Which solvable potential comes closest to a hollow exponential well?

In the continuum in three dimensions, H = −∇² + V(r) (ħ = 1, mass ½), with V(r) = −100r e^(−r). With n radial nodes, bound the levels (n = 0, ℓ = 3), (n = 0, ℓ = 4), (n = 3, ℓ = 0) and (n = 0, ℓ = 6) by pointwise comparison with solvable potentials. Errors, in brackets, are relative to the binding energy.

Bounds are rounded outwards (lower ones down, upper ones up). Errors and the gap come from the printed numbers.

Let U be V plus the centrifugal term. If U − W ≥ c everywhere, min–max puts each level above c plus W's level, and U − W ≤ c puts it below. Each c is proved in interval arithmetic, for rounded parameters. Only some of the forms tried are listed. On each side the last is the best, leaving aside any that barely improves on a simpler one. Errors are measured from the middle of the node count's interval.

For n = 0, ℓ = 3, U = −100r e^(−r) + 12/r², and a validated node count gives −24.2370 < E < −24.2369.
- The Coulomb form, W = s(s − 1)/r² − b/r, has the level −b²/(2n + 2s)². With s = 4 and b = 22.3: W = 12/r² − 22.3/r and U − W ≥ −18.64, tightest at r ≈ 1.4. Adding −(22.3/8)² ≈ −7.77 gives E ≥ −26.5 (9.3%).
- The Morse form, W = α²b²(e^(−2α(r − s)) − 2e^(−α(r − s))), has the level −α²(b − n − ½)² if b > n + ½, on the whole line, which only lowers it. With α = 0.9, s = 1.37 and b = 5.39: W = 23.532201[e^(−1.8(r − 1.37)) − 2e^(−0.9(r − 1.37))] and U − W ≥ −4.9494, tightest at r ≈ 1.1 and 1.9. Adding −(0.9·4.89)² ≈ −19.3688 gives E ≥ −24.319 (0.34%).
- From below, the search found no gain from moving s away from 4 in the Coulomb form.
- The pseudoharmonic form, W = s(s − 1)/r² + b²r², has the level b(4n + 2s + 1). With s = 4.54 and b = 2.09: W = 16.0716/r² + 4.3681r² and U − W ≤ −45.074, tightest at r ≈ 1.6. Adding 2.09·10.08 ≈ 21.067 gives E ≤ −24.00 (0.98%).
- The Pöschl–Teller form, W = α²s(s − 1)/sinh²(αr) − α²b(b + 1) sech²(αr), has the level −α²(b − s − 2n)² if b > s + 2n. With α = 0.36, s = 4.83 and b = 20.2: W = 2.39745744/sinh²(0.36r) − 55.499904 sech²(0.36r) and U − W ≤ 6.4244, tightest at r ≈ 1.1 and 1.8. Adding −(0.36·15.37)² ≈ −30.6163 gives E ≤ −24.191 (0.19%).
The gap is 0.53%. This is how far the two best curves lie from U:
r | 0.87 | 1.2 | 1.5 | 1.9 | 2.3
probability inside r | 2% | 17% | 48% | 84% | 97%
Morse, below | 0.287 | 0.028 | 0.059 | 0.001 | 0.125
Pöschl–Teller, above | 0.283 | 0.004 | 0.016 | 0.003 | 0.130

For n = 0, ℓ = 4, U = −100r e^(−r) + 20/r², and a validated node count gives −20.6480 < E < −20.6479.
- Coulomb, with s = 5 and b = 31.4: W = 20/r² − 31.4/r and U − W ≥ −12.68, tightest at r ≈ 1.6. Adding −(31.4/10)² ≈ −9.86 gives E ≥ −22.6 (9.5%).
- Pöschl–Teller, with α = 0.37, s = 5 and b = 17.4: W = 2.738/sinh²(0.37r) − 43.829904 sech²(0.37r) and U − W ≥ −0.004, tightest at r ≈ 1.7 and ∞. Adding −(0.37·12.4)² ≈ −21.050 gives E ≥ −21.06 (2.0%).
- Morse, with α = 0.91, s = 1.52 and b = 4.96: W = 20.37258496[e^(−1.82(r − 1.52)) − 2e^(−0.91(r − 1.52))] and U − W ≥ −4.2475, tightest at r ≈ 1.9. Adding −(0.91·4.46)² ≈ −16.4722 gives E ≥ −20.720 (0.35%).
- Pseudoharmonic, with s = 5.39 and b = 2.03: W = 23.6621/r² + 4.1209r² and U − W ≤ −44.226, tightest at r ≈ 0.72 and 1.7. Adding 2.03·11.78 ≈ 23.913 gives E ≤ −20.31 (1.6%).
- Pöschl–Teller, with α = 0.39, s = 5.76 and b = 18: W = 4.17021696/sinh²(0.39r) − 52.0182 sech²(0.39r) and U − W ≤ 2.1748, tightest at r ≈ 2.1. Adding −(0.39·12.24)² ≈ −22.7873 gives E ≤ −20.612 (0.17%).

For n = 3, ℓ = 0, U = −100r e^(−r), and a validated node count gives −12.159 < E < −12.158.
- Pöschl–Teller, with α = 0.38, s = 1 and b = 17.3: W = −45.715596 sech²(0.38r) and U − W ≥ −0.18, tightest at r ≈ 1.8 and ∞. Adding −(0.38·10.3)² ≈ −15.32 gives E ≥ −15.5 (27%).
- Morse, with α = 0.72, s = 0.963 and b = 8.49: W = 37.36632384[e^(−1.44(r − 0.963)) − 2e^(−0.72(r − 0.963))] and U − W ≥ −0.048, tightest at r ≈ 0, 1.9 and ∞. Adding −(0.72·4.99)² ≈ −12.908 gives E ≥ −12.96 (6.6%).
- Pseudoharmonic, with s = 1.79 and b = 1.56: W = 1.4141/r² + 2.4336r² and U − W ≤ −35.95, tightest at r ≈ 0.41 and 2.5. Adding 1.56·16.58 ≈ 25.86 gives E ≤ −10.0 (18%).
- Pöschl–Teller, with α = 0.34, s = 2.39 and b = 20: W = 0.38403476/sinh²(0.34r) − 48.552 sech²(0.34r) and U − W ≤ 4.6, tightest at r ≈ 0.63 and 2.9. Adding −(0.34·11.61)² ≈ −15.58 gives E ≤ −10.9 (10%).

For n = 0, ℓ = 6, U = −100r e^(−r) + 42/r², and a validated node count gives −13.4858 < E < −13.4857.
- Coulomb, with s = 7 and b = 50.8: W = 42/r² − 50.8/r and U − W ≥ −1.7, tightest at r ≈ 1.9. Adding −(50.8/14)² ≈ −13.17 gives E ≥ −14.9 (10%).
- Pöschl–Teller, with α = 0.4, s = 7 and b = 16.2: W = 6.72/sinh²(0.4r) − 44.5824 sech²(0.4r) and U − W ≥ −0.164, tightest at r ≈ 2.0. Adding −(0.4·9.2)² ≈ −13.542 gives E ≥ −13.71 (1.7%).
- Morse, with α = 0.88, s = 1.85 and b = 4.52: W = 15.82130176[e^(−1.76(r − 1.85)) − 2e^(−0.88(r − 1.85))] and U − W ≥ −1.0407, tightest at r ≈ 1.5. Adding −(0.88·4.02)² ≈ −12.5146 gives E ≥ −13.556 (0.52%).
- Kratzer, with s = 12.7 and b = 162: W = 148.59/r² − 162/r and U − W ≤ 27.358, tightest at r ≈ 1.7. Adding −(162/25.4)² ≈ −40.678 gives E ≤ −13.32 (1.2%).
- Pöschl–Teller, with α = 0.41, s = 7.61 and b = 16.9: W = 8.45578301/sinh²(0.41r) − 50.851931 sech²(0.41r) and U − W ≤ 1.082, tightest at r ≈ 1.3. Adding −(0.41·9.29)² ≈ −14.5077 gives E ≤ −13.425 (0.45%).

By these comparisons, the step from (n = 0, ℓ = 6) up to (n = 3, ℓ = 0) is between 0.4 and 2.7, which proves their order.